From DQG towards DQG+T1+T2, one inequality at a time: sulfur dioxide (SO₂) with S–O at 2.1 Å, (8e, 7o)

The model geometry is C2v, with these bond lengths in Å: each S–O 1.45. Angle: O1–S–O2 119°. From there S–O1 and S–O2 are set to 2.1 Å, the pieces moving rigidly. H is the Coulomb Hamiltonian of 8 electrons in the 7 natural orbitals of a ¹A₁ CASSCF/def2-SVP solution, with 12 inner orbitals (7 a₁, 1 b₁, 4 b₂) kept full. This finite model is defined by its integrals in double precision, and its lower bounds say nothing about the continuum.

Orbitals (C2v labels; main atomic weights):
1 (b₁): S 3pπ
2 (b₂): σ(S–O); O 2p 61%, S 3p 38%
3 (a₁): σ(S–O); O 2p 50%, S 3p 49%
4 (a₂): nonbonding π; O 2p 100%
5 (b₁): π*(S–O); O 2p 90%, S 3p 10%
6 (a₁): σ*(S–O); S 3p 48%, O 2p 47%
7 (b₂): σ*(S–O); S 3p 57%, O 2p 39%

The determinant Φ with occupations |2222000⟩ lies at −546.4212 hartree. E is H's lowest singlet eigenvalue, in millihartree (mEh) from there, and −E will be called the correlation energy. Starting from the DQG lower bound, how much does each short violated inequality of type T1 or T2 buy?

Energy bounds are rounded outwards (lower ones down, upper ones up). The gaps and percentages that follow come from the printed numbers.

⟨H⟩ is linear in the one- and two-electron density matrices (the moments), so its minimum under conditions that every state obeys is a lower bound, here certified in interval arithmetic. The minimizing moments are called the optimum. With annihilators a, occupations n = a†a and their total N, ⟨B†B⟩ ≥ 0 for any linear combination B of monomials aa (D), a†a† (Q) or a†a (G). For aaa (T1) or a†aa (T2), the three-electron terms cancel in ⟨B†B + BB†⟩ ≥ 0. The moments are spin-invariant, and obey the sum rules ⟨X(N − 8)⟩ = ⟨XS_z⟩ = 0 for X = 1 or a†a.

Full CI (136 ¹A₁ functions) gives a state Ψ with the leading weights |2222000⟩ 0.472, |2220200⟩ 0.288, |2112011⟩ 0.037, |2110211⟩ 0.032, |2121110⟩ 0.026, |2211101⟩ 0.020 and occupations 1.966, 1.795, 1.779, 1.214, 0.817, 0.246, 0.184. With such a weight, Φ may lie well above the Hartree–Fock determinant, which would make relative gaps look smaller. Ψ proves E ≤ −424.09 and is numerically exact, so a lower bound's gap to that is its own slack. DQG gives E ≥ −450.2, a gap of 6.2% of the correlation energy, and DQG+T1+T2 gives E ≥ −428.57 (1.1%, in 0.7 s). Each step below finds a few monomials that expose a violation in the last optimum, imposes the condition on all their combinations (a small block of its matrix), and minimizes again. Progress is given as a share of the way from DQG to DQG+T1+T2. Moments are uncertified, and those of the DQG optimum include the occupations 1.893, 1.793, 1.746, 1.316, 0.716, 0.331, 0.205.

Step 1. The optimum violates T1 on orbitals 2 [σ(S–O)], 4 [nonbonding π], 5 [π*(S–O)] and 6, 7 [σ*(S–O)]. Take B₁ = a₇↑a₆↑a₄↑ and B₂ = a₇↑a₅↑a₂↑ (braces are anticommutators).
rounded mean of | Ψ | DQG
{B₁†, B₁} = n₄↑n₆↑n₇↑ + (1−n₄↑)(1−n₆↑)(1−n₇↑) = 1 − n₄↑ − n₆↑ − n₇↑ + n₄↑n₆↑ + n₄↑n₇↑ + n₆↑n₇↑ | 0.304 | 0.273
{B₂†, B₂} = n₂↑n₅↑n₇↑ + (1−n₂↑)(1−n₅↑)(1−n₇↑) | 0.040 | 0.000
{B₁†, B₂} = [n₇↑ + (1−n₇↑)]a†₄↑a†₆↑a₅↑a₂↑ = a†₄↑a†₆↑a₅↑a₂↑ | 0.052 | 0.073
In the last column B₂ has a mean square of about zero, which by Cauchy–Schwarz leaves no room for such a cross term. For B = B₁ − 3B₂, ⟨B†B + BB†⟩ = 0.273 + 9×0.000 − 6×0.073 = −0.165, against 0.352 in Ψ. Then E ≥ −450.0, up by 0.2, and 0.9% of the way.

Step 2. The optimum violates T1 on orbitals 2 [σ(S–O)], 4 [nonbonding π], 5 [π*(S–O)] and 6, 7 [σ*(S–O)]. Take B₁ = a₇↑a₆↑a₄↓ and B₂ = a₇↑a₅↑a₂↓.
rounded mean of | Ψ | after step 1
{B₁†, B₁} = n₄↓n₆↑n₇↑ + (1−n₄↓)(1−n₆↑)(1−n₇↑) = 1 − n₄↓ − n₆↑ − n₇↑ + n₄↓n₆↑ + n₄↓n₇↑ + n₆↑n₇↑ | 0.313 | 0.280
{B₂†, B₂} = n₂↓n₅↑n₇↑ + (1−n₂↓)(1−n₅↑)(1−n₇↑) | 0.045 | 0.011
{B₁†, B₂} = [n₇↑ + (1−n₇↑)]a†₄↓a†₆↑a₅↑a₂↓ = a†₄↓a†₆↑a₅↑a₂↓ | 0.069 | 0.083
In the last column the cross term's size exceeds the Cauchy–Schwarz limit √(0.280×0.011) = 0.055. For B = B₁ − 3B₂, ⟨B†B + BB†⟩ = 0.280 + 9×0.011 − 6×0.083 = −0.119, against 0.304 in Ψ. Then E ≥ −449.9, up by 0.1, and 1.4% of the way.

Step 3. The optimum violates T1 on orbitals 2, 3 [σ(S–O)] and 7 [σ*(S–O)]. Take B₁ = a₇↑a₃↓a₃↑ and B₂ = a₇↑a₂↓a₂↑.
rounded mean of | Ψ | after step 2
{B₁†, B₁} = n₃↑n₃↓n₇↑ + (1−n₃↑)(1−n₃↓)(1−n₇↑) = 1 − n₃↑ − n₃↓ − n₇↑ + n₃↑n₃↓ + n₃↑n₇↑ + n₃↓n₇↑ | 0.058 | 0.067
{B₂†, B₂} = n₂↑n₂↓n₇↑ + (1−n₂↑)(1−n₂↓)(1−n₇↑) | 0.042 | 0.011
{B₁†, B₂} = [n₇↑ + (1−n₇↑)]a†₃↑a†₃↓a₂↓a₂↑ = a†₃↑a†₃↓a₂↓a₂↑ | 0.038 | 0.039
In the last column the cross term's size exceeds the Cauchy–Schwarz limit √(0.067×0.011) = 0.027. For B = B₁ − 2B₂, ⟨B†B + BB†⟩ = 0.067 + 4×0.011 − 4×0.039 = −0.045, against 0.074 in Ψ. Then E ≥ −449.8, up by 0.1, and 1.8% of the way.

Step 4. The optimum violates T1 on orbitals 3 [σ(S–O)] and 6, 7 [σ*(S–O)]. Take B₁ = a₇↓a₇↑a₃↑ and B₂ = a₆↓a₆↑a₃↑.
rounded mean of | Ψ | after step 3
{B₁†, B₁} = n₃↑n₇↑n₇↓ + (1−n₃↑)(1−n₇↑)(1−n₇↓) = 1 − n₃↑ − n₇↑ − n₇↓ + n₃↑n₇↑ + n₃↑n₇↓ + n₇↑n₇↓ | 0.059 | 0.072
{B₂†, B₂} = n₃↑n₆↑n₆↓ + (1−n₃↑)(1−n₆↑)(1−n₆↓) | 0.042 | 0.007
{B₁†, B₂} = [n₃↑ + (1−n₃↑)]a†₇↑a†₇↓a₆↓a₆↑ = a†₇↑a†₇↓a₆↓a₆↑ | 0.036 | 0.038
In the last column the cross term's size exceeds the Cauchy–Schwarz limit √(0.072×0.007) = 0.022. For B = B₁ − 2B₂, ⟨B†B + BB†⟩ = 0.072 + 4×0.007 − 4×0.038 = −0.052, against 0.083 in Ψ. Then E ≥ −449.8, with no visible gain.

Step 5. The optimum violates T1 on orbitals 2, 3 [σ(S–O)] and 6, 7 [σ*(S–O)]. Take B₁ = a₇↑a₃↑a₂↑ and B₂ = a₇↑a₆↑a₂↑.
rounded mean of | Ψ | after step 4
{B₁†, B₁} = n₂↑n₃↑n₇↑ + (1−n₂↑)(1−n₃↑)(1−n₇↑) = 1 − n₂↑ − n₃↑ − n₇↑ + n₂↑n₃↑ + n₂↑n₇↑ + n₃↑n₇↑ | 0.008 | 0.011
{B₂†, B₂} = n₂↑n₆↑n₇↑ + (1−n₂↑)(1−n₆↑)(1−n₇↑) | 0.009 | 0.003
{B₁†, B₂} = [n₂↑n₇↑ − (1−n₂↑)(1−n₇↑)]a†₃↑a₆↑ = −(1 − n₂↑ − n₇↑)a†₃↑a₆↑ | 0.003 | 0.014
In the last column the cross term's size exceeds the Cauchy–Schwarz limit √(0.011×0.003) = 0.006. For B = B₁ − B₂, ⟨B†B + BB†⟩ = 0.011 + 0.003 − 2×0.014 = −0.014, against 0.011 in Ψ. Then E ≥ −449.7, up by 0.1, and 2.3% of the way.

Step 6. The optimum violates T1 on orbitals 1 [S 3pπ], 4 [nonbonding π] and 5 [π*(S–O)]. Take B₁ = a₅↑a₄↓a₁↑ and B₂ = a₅↓a₅↑a₄↑.
rounded mean of | Ψ | after step 5
{B₁†, B₁} = n₁↑n₄↓n₅↑ + (1−n₁↑)(1−n₄↓)(1−n₅↑) = 1 − n₁↑ − n₄↓ − n₅↑ + n₁↑n₄↓ + n₁↑n₅↑ + n₄↓n₅↑ | 0.017 | 0.018
{B₂†, B₂} = n₄↑n₅↑n₅↓ + (1−n₄↑)(1−n₅↑)(1−n₅↓) | 0.008 | 0.001
{B₁†, B₂} = −[n₅↑ + (1−n₅↑)]a†₁↑a†₄↓a₅↓a₄↑ = −a†₁↑a†₄↓a₅↓a₄↑ | −0.004 | −0.013
In the last column the cross term's size exceeds the Cauchy–Schwarz limit √(0.018×0.001) = 0.004. For B = B₁ + 2B₂, ⟨B†B + BB†⟩ = 0.018 + 4×0.001 − 4×0.013 = −0.030, against 0.033 in Ψ. Then E ≥ −449.6, up by 0.1, and 2.8% of the way.

Step 7. The optimum violates T2 on orbitals 2, 3 [σ(S–O)], 4 [nonbonding π], 5 [π*(S–O)] and 6, 7 [σ*(S–O)]. Take B₁ = a†₄↓a₇↑a₃↑, B₂ = a†₅↓a₆↑a₃↑ and B₃ = a†₅↓a₇↑a₂↑.
rounded mean of | Ψ | after step 6
{B₁†, B₁} = n₃↑(1−n₄↓)n₇↑ + (1−n₃↑)n₄↓(1−n₇↑) = n₄↓ − n₃↑n₄↓ + n₃↑n₇↑ − n₄↓n₇↑ | 0.050 | 0.049
{B₂†, B₂} = n₃↑(1−n₅↓)n₆↑ + (1−n₃↑)n₅↓(1−n₆↑) | 0.040 | 0.031
{B₃†, B₃} = n₂↑(1−n₅↓)n₇↑ + (1−n₂↑)n₅↓(1−n₇↑) | 0.041 | 0.019
{B₁†, B₂} = −[n₃↑ + (1−n₃↑)]a†₅↓a†₇↑a₆↑a₄↓ = −a†₅↓a†₇↑a₆↑a₄↓ | 0.000 | 0.021
{B₁†, B₃} = −[n₇↑ + (1−n₇↑)]a†₃↑a†₅↓a₄↓a₂↑ = −a†₃↑a†₅↓a₄↓a₂↑ | 0.002 | 0.011
{B₂†, B₃} = [(1−n₅↓) + n₅↓]a†₃↑a†₆↑a₇↑a₂↑ = a†₃↑a†₆↑a₇↑a₂↑ | −0.038 | −0.028
For B = B₁ − B₂ − B₃, the last column gives ⟨B†B + BB†⟩ = 0.049 + 0.031 + 0.019 − 2×0.021 − 2×0.011 − 2×0.028 = −0.021, against 0.051 in Ψ. Then E ≥ −449.5, up by 0.1, and 3.2% of the way.

Step 8. The optimum violates T2 on orbitals 2, 3 [σ(S–O)], 4 [nonbonding π] and 6, 7 [σ*(S–O)]. Take B₁ = a†₄↓a₆↑a₃↑ and B₂ = a†₄↓a₇↑a₂↑.
rounded mean of | Ψ | after step 7
{B₁†, B₁} = n₃↑(1−n₄↓)n₆↑ + (1−n₃↑)n₄↓(1−n₆↑) = n₄↓ − n₃↑n₄↓ + n₃↑n₆↑ − n₄↓n₆↑ | 0.041 | 0.032
{B₂†, B₂} = n₂↑(1−n₄↓)n₇↑ + (1−n₂↑)n₄↓(1−n₇↑) | 0.040 | 0.011
{B₁†, B₂} = [(1−n₄↓) + n₄↓]a†₃↑a†₆↑a₇↑a₂↑ = a†₃↑a†₆↑a₇↑a₂↑ | −0.038 | −0.027
In the last column the cross term's size exceeds the Cauchy–Schwarz limit √(0.032×0.011) = 0.019. For B = B₁ + B₂, ⟨B†B + BB†⟩ = 0.032 + 0.011 − 2×0.027 = −0.011, against 0.005 in Ψ. Then E ≥ −449.4, up by 0.1, and 3.7% of the way.

Some later steps, taken in the same way:
step | type | the block's lowest eigenvalue | E ≥ | of the way | gap over −E
10 | T1 | −0.0048 | −449.3 | 4.2% | 5.9%
15 | T1 | −0.0046 | −448.3 | 8.8% | 5.7%
20 | T1 | −0.0045 | −448.1 | 9.7% | 5.7%
30 | T2 | −0.0055 | −447.3 | 13% | 5.5%
40 | T1 | −0.0029 | −446.8 | 16% | 5.4%

At step 10, withdrawing the block of step 1, 2, 3, 4, 5, 6, 7 or 8 would cost under 0.1, under 0.1, under 0.1, under 0.1, 0.2, under 0.1, 0.2 or 0.2 mEh. After step 40, the whole matrices still have an eigenvalue of −0.029 in T1 and −0.044 in T2.